Sum-rule bounds on the π polarizability of 3-borylpyrrole

3-Borylpyrrole, C₄H₆BN, is the planar ring NH–CH–C(BH₂)–CH–CH, numbered 1 to 5 in that order, with B6 on C3. The ring atoms lie on a circle in the yz plane, with z pointing from its centre to N1 and numbers increasing from +z towards +y, and outside bonds are radial (120° angles within substituents). It has N1–C2 = 1.35, C2–C3 = 1.40, C3–C4 = 1.45, C4–C5 = 1.38, C5–N1 = 1.38, C3–B6 = 1.52, N–H = 1.01, C–H = 1.09 and B–H = 1.19 Å. Ĥ is the Coulomb Hamiltonian of 6 π electrons (36 more are frozen) in 6 orbitals: π₁² π₂² π₃² of Hartree–Fock (RHF) in cc-pVDZ, and the 3 virtual π combinations closest to the STO-3G space. Its rounded integrals define a finite-basis problem, not the continuum one. Energies are in Eh, with totals counted from E(RHF) = −234.093 Eh. The Fock levels are π₁ −0.576 (51% on N1), π₂ −0.354 (34% on C3), π₃ −0.304 (37% on C5), π₄ 0.195 (61% on B6), π₅ 0.300 (41% on C5) and π₆ 0.424 (41% on C3). Percentages are uncertified weights of orbitals on atoms and, below, of vectors in excitations i → a of the RHF determinant (only the largest are listed).

ψ is the lowest of 175 ¹A′ states (in Cs). An excited state n, at ω above it, has strength s = |⟨n|Z|ψ⟩|², where Z sums the electrons' coordinates. Bound α_zz = 2Σs/ω, and likewise α_yy, in atomic units, from the sums m_k = Σsωᵏ, which are expectation values in ψ, and a sharp floor under ω. Bounds are rounded outwards. Widths are taken from the printed bounds; other table entries, intermediate steps and diagnostics use unrounded values.

Z takes ψ into 174 excited ¹A′ states, as 29% π₃ → π₄, 28% π₂ → π₄ and 20% π₂ → π₅. The lowest (68% π₃ → π₄) has ω ≥ Δ = 0.280. Both ψ and Δ come from an untimed diagonalization, and are then verified. The sums are m₀ = 5.02465, m₁ = 1.96464, m₂ = 0.834634 and m₃ = 0.390907. Putting every ω at Δ gives Unsöld's α_zz ≤ 2m₀/Δ = 10.049/0.280 ≈ 35.9. The mean is a₁ = m₁/m₀ = 0.39100, so by convexity α_zz ≥ 10.049/0.39100 ≈ 25.7. With the variance b₁² = m₂/m₀ − a₁² ≈ 0.01323, the worst case is a 2×2 matrix with elements a₁, b₁ and a* that has one level at Δ. That needs a* = 0.280 + 0.01323/(0.39100 − 0.280) ≈ 0.3992, so α_zz ≤ 10.049/(0.39100 − 0.01323/0.3992) ≈ 28.1. From m₃ the true element is a₂ ≈ 0.5805, and 10.049/(0.39100 − 0.01323/0.5805) ≈ 27.29 is a lower bound again. In general the sums through m_2k fix k Lanczos steps, and α_zz = 2m₀/(a₁ − b₁²/(a₂ − b₂²/…)). As the derivatives of 1/ω alternate in sign, this is too low when cut off after a_k (Gauss), and too high when closed by the a* that puts a pole at Δ (Radau):
k | a_k | b_k | a* | α_zz ≥ | ≤ | width/middle
1 | 0.3910 | 0.1150 | 0.3992 | 25.7 | 28.1 | 8.9%
2 | 0.5805 | 0.2418 | 0.6025 | 27.29 | 27.64 | 1.3%
3 | 0.9213 | 0.3374 | 0.6372 | 27.500 | 27.560 | 0.22%
4 | 1.180 | 0.5150 | 0.7687 | 27.528 | 27.543 | 0.054%
5 | 1.333 | 0.5655 | 0.8472 | 27.5355 | 27.5392 | 0.013%

The 5 steps take 0.8 ms. At k = 2, Gauss puts the rounded strengths 4.110 at 0.337 and 0.915 at 0.635, and Radau 2.046 at 0.280, 2.822 at 0.446 and 0.156 at 0.848. The uncertified spectrum's main lines are 0.557 at 0.281 (68% π₃ → π₄), 1.89 at 0.304 (74% π₂ → π₄) and 0.912 at 0.393 (39% π₃ → π₅). Radau's pole at Δ gives 53% of its bound, but the real level only 14% of α_zz. The upper side has 28% of the unrounded slack. The oscillator strengths sum to 2m₁ = 3.93, against 6 active electrons.

Y takes ψ into 174 excited ¹A′ states, as 46% π₃ → π₅, 27% π₂ → π₄ and 6.0% π₂ → π₆. The lowest (68% π₃ → π₄) has ω ≥ Δ = 0.280. Here m₀ = 3.395, so α_yy ≤ 6.790/0.280 ≈ 24.3, and then:
k | a_k | b_k | a* | α_yy ≥ | ≤ | width/middle
1 | 0.4248 | 0.1012 | 0.3508 | 15.9 | 17.2 | 7.9%
2 | 0.6984 | 0.3300 | 0.5932 | 16.55 | 16.78 | 1.4%
3 | 0.9955 | 0.3659 | 0.6130 | 16.668 | 16.708 | 0.24%

By each table's last row, the difference α_zz − α_yy lies in [10.8275, 10.8712], and its sign is settled at k = 1. At a frequency ν < 0.280, 2/ω becomes 1/(ω − ν) + 1/(ω + ν). At k = 5, the ν² coefficient of α_zz lies in [240.64, 241.40], and α_zz(ν) in:
ν | k = 1 | k = 2 | k = 5
0.084 | [26.9, 30.2] | [28.96, 29.55] | [29.361, 29.374]
0.17 | [31.6, 40.2] | [35.8, 38.4] | [37.36, 37.50]
0.25 | [43.4, 104.2] | [57.7, 91.0] | [71.3, 78.6]